The equation of state of the mass-imbalanced Hubbard model on a chain with triangles, four-rings and five sites per cell

Spin-½ electrons move on an infinite one-dimensional lattice with sites A, B, C, D and E in each cell. Each cell's bonds, with the far end's cell offset in brackets, are of four types:
  α: A–B, A–D, B–E, D–E
  β: A–C, C–E
  γ: B–D
  δ: A–C(1), C–E(1)
Coordination numbers are 4 for A, C and E, and 3 for B and D.

  H = Σ_bonds [−t↑ T↑_ij − t↓ T↓_ij] + Σ_sites U d_i,

with T↑_ij = c†_i↑ c_j↑ + h.c., T↓_ij = c†_i↓ c_j↓ + h.c., n_i = n_i↑ + n_i↓ and d_i = n_i↑ n_i↓. Here t↑ = 1, t↓ = 0.4 and U = 2. Let e(n) be the ground-state energy per site at n electrons per site. What do bounds on it prove about the chemical potential, the charge gap at n = 2/5 and phase separation?

Bounds are rounded outwards (lower ones down, upper ones up), and the lines' intercepts down. Percentages come from the printed numbers.

Lower bounds come from Anderson's argument. In a symmetry-averaged state equivalent terms have equal means, so one cell of H − μ Σ n_i has the same mean as any cluster operator h with the same total coefficient for each type of term. That mean is at least the lowest level of h over all particle numbers, or the sum of these if several clusters share h. The equivalent sites are A ~ E and B ~ D. The coefficients are optimized on the sites A0 B0 C0 D0 (I) and A0 C0 C1 E1 (II), and then on A0 B0 C0 D0 E0 B1 D1 E1, there with T_ij and S_i·S_j allowed on further pairs (T_ij = Σ_σ (c†_iσ c_jσ + h.c.) and S_i the spin at i), in 14 s a point. Sites are named by position, so B1 is site B of cell 1. Upper bounds are from matrix-product states of bond dimension up to 56. The gap between the two is given relative to the energy that the upper bound gains over uncorrelated sites, filled at random so as to minimize just the on-site terms.

At n = 2/5, with sites numbered from 1 as listed, the coefficients on four sites, at μ = −1.08, round to
  h on I = −1.6(T↓_12 + T↓_14)/2 − 0.17 T↓_13 − 0.4 T↓_24 − 4(T↑_12 + T↑_14)/2 − 1.05 T↑_13 − T↑_24 + 1.5 d_1 + 4(d_2 + d_4)/2 + 0.35 d_3 + 1.09 n_1 + 2.16(n_2 + n_4)/2 + 0.04 n_3.
  h on II = −0.63(T↓_12 + T↓_34)/2 − 0.8(T↓_13 + T↓_24)/2 − 0.95(T↑_12 + T↑_34)/2 − 2(T↑_13 + T↑_24)/2 + 2.5(d_1 + d_4)/2 + 1.65(d_2 + d_3)/2 + 1.07(n_1 + n_4)/2 + 1.04(n_2 + n_3)/2.
With 0, 1, 2, … electrons the lowest levels are about 0.00, −2.477, −2.475, −2.24, −1.80, 0.26, 3.05, 7.13, 12.43 on I; 0.00, −0.948, −0.945, −0.71, 0.12, 1.36, 3.18, 5.31, 8.37 on II. The proved minima give e ≥ [−2.4769 − 0.9476 − 1.08 × 2]/5 ≥ −1.117.

The table's other lower bounds, including all those on 8 sites, come from separate certificates that are not shown. Unless stated otherwise, what follows uses the better lower bound in each row. Each certificate holds at every density, as a line of slope μ below e(n).
n | lower bound, 4 sites | lower bound, 8 sites | upper bound | uncorrelated sites | gap | the better bound's line
1/5 | −0.735 | −0.662 | −0.605 | 0 | 9.4% | −0.169 − 2.465n
2/5 | −1.117 | −0.938 | −0.793 | 0 | 18% | −0.588 − 0.877n
4/5 | −1.225 | −1.005 | −0.843 | 0 | 19% | −1.372 + 0.458n
1 | −1.041 | −0.834 | −0.628 | 0 | 33% | −2.033 + 1.199n
6/5 | −0.733 | −0.565 | −0.317 | 0.400 | 35% | −2.459 + 1.578n
8/5 | 0.282 | 0.401 | 0.594 | 1.200 | 32% | −4.396 + 2.998n
9/5 | 0.965 | 1.027 | 1.198 | 1.600 | 43% | −5.178 + 3.447n
Exactly, e(0) = 0 and e(2) = 2.

Since e is convex, its slopes on either side of n lie between those of any chords to a lower and a higher density. The best chords give:
  n = 1/5: μ ≥ (−0.662 − 0)/0.2 ≥ −3.31 and μ ≤ (−0.793 + 0.662)/0.2 ≤ −0.65
  n = 2/5: μ ≥ (−0.938 + 0.605)/0.2 ≥ −1.67 and μ ≤ (−0.843 + 0.938)/0.4 ≤ 0.24
  n = 4/5: μ ≥ (−1.005 + 0.793)/0.4 ≥ −0.53 and μ ≤ (−0.317 + 1.005)/0.4 ≤ 1.72
  n = 1: μ ≥ (−0.834 + 0.843)/0.2 ≥ 0.04 and μ ≤ (0.594 + 0.834)/0.6 ≤ 2.38
  n = 6/5: μ ≥ (−0.565 + 0.843)/0.4 ≥ 0.69 and μ ≤ (0.594 + 0.565)/0.4 ≤ 2.90
  n = 8/5: μ ≥ (0.401 + 0.317)/0.4 ≥ 1.79 and μ ≤ (1.198 − 0.401)/0.2 ≤ 3.99
  n = 9/5: μ ≥ (1.027 + 0.317)/0.6 ≥ 2.24 and μ ≤ (2 − 1.027)/0.2 ≤ 4.87
The charge gap at n = 2/5, the jump of the slope, is at most 0.24 + 1.67 = 1.91. Chords cannot show that it is positive.

If two densities coexist, e is linear between them. That rules out these pairs, and any that enclose them:
  0 and 2/5: mixed with weights 1/2 and 1/2, they have energy at least −0.469, but e(1/5) ≤ −0.605;
  1/5 and 4/5: mixed with weights 2/3 and 1/3, they have energy at least −0.777, but e(2/5) ≤ −0.793;
  2/5 and 6/5: mixed with weights 1/2 and 1/2, they have energy at least −0.752, but e(4/5) ≤ −0.843;
  4/5 and 8/5: mixed with weights 1/2 and 1/2, they have energy at least −0.302, but e(6/5) ≤ −0.317;
  8/5 and 2: mixed with weights 1/2 and 1/2, they have energy at least 1.200, but e(9/5) ≤ 1.198.

At a given μ the density minimizes e − μn. A line a + sn and a trial value Φ of e − μn then require a + (s − μ)n ≤ Φ.
  At μ = −1.5 the state with n = 1/5 reaches −0.305, so n ≥ (−0.305 + 0.169)/(−2.465 + 1.5) ≥ 0.14 and n ≤ (−0.305 + 0.588)/(−0.877 + 1.5) ≤ 0.46.
  At μ = 0 the state with n = 4/5 reaches −0.843, so n ≥ (−0.843 + 0.588)/(−0.877) ≥ 0.29 and n ≤ (−0.843 + 2.033)/1.199 ≤ 1.00.
  At μ = 1 the state with n = 4/5 reaches −1.643, so n ≥ (−1.643 + 0.588)/(−0.877 − 1) ≥ 0.56 and n ≤ (−1.643 + 4.396)/(2.998 − 1) ≤ 1.38.
  At μ = 2.5 the state with n = 8/5 reaches −3.406, so n ≥ (−3.406 + 2.033)/(1.199 − 2.5) ≥ 1.05 and n ≤ (−3.406 + 5.178)/(3.447 − 2.5) ≤ 1.88.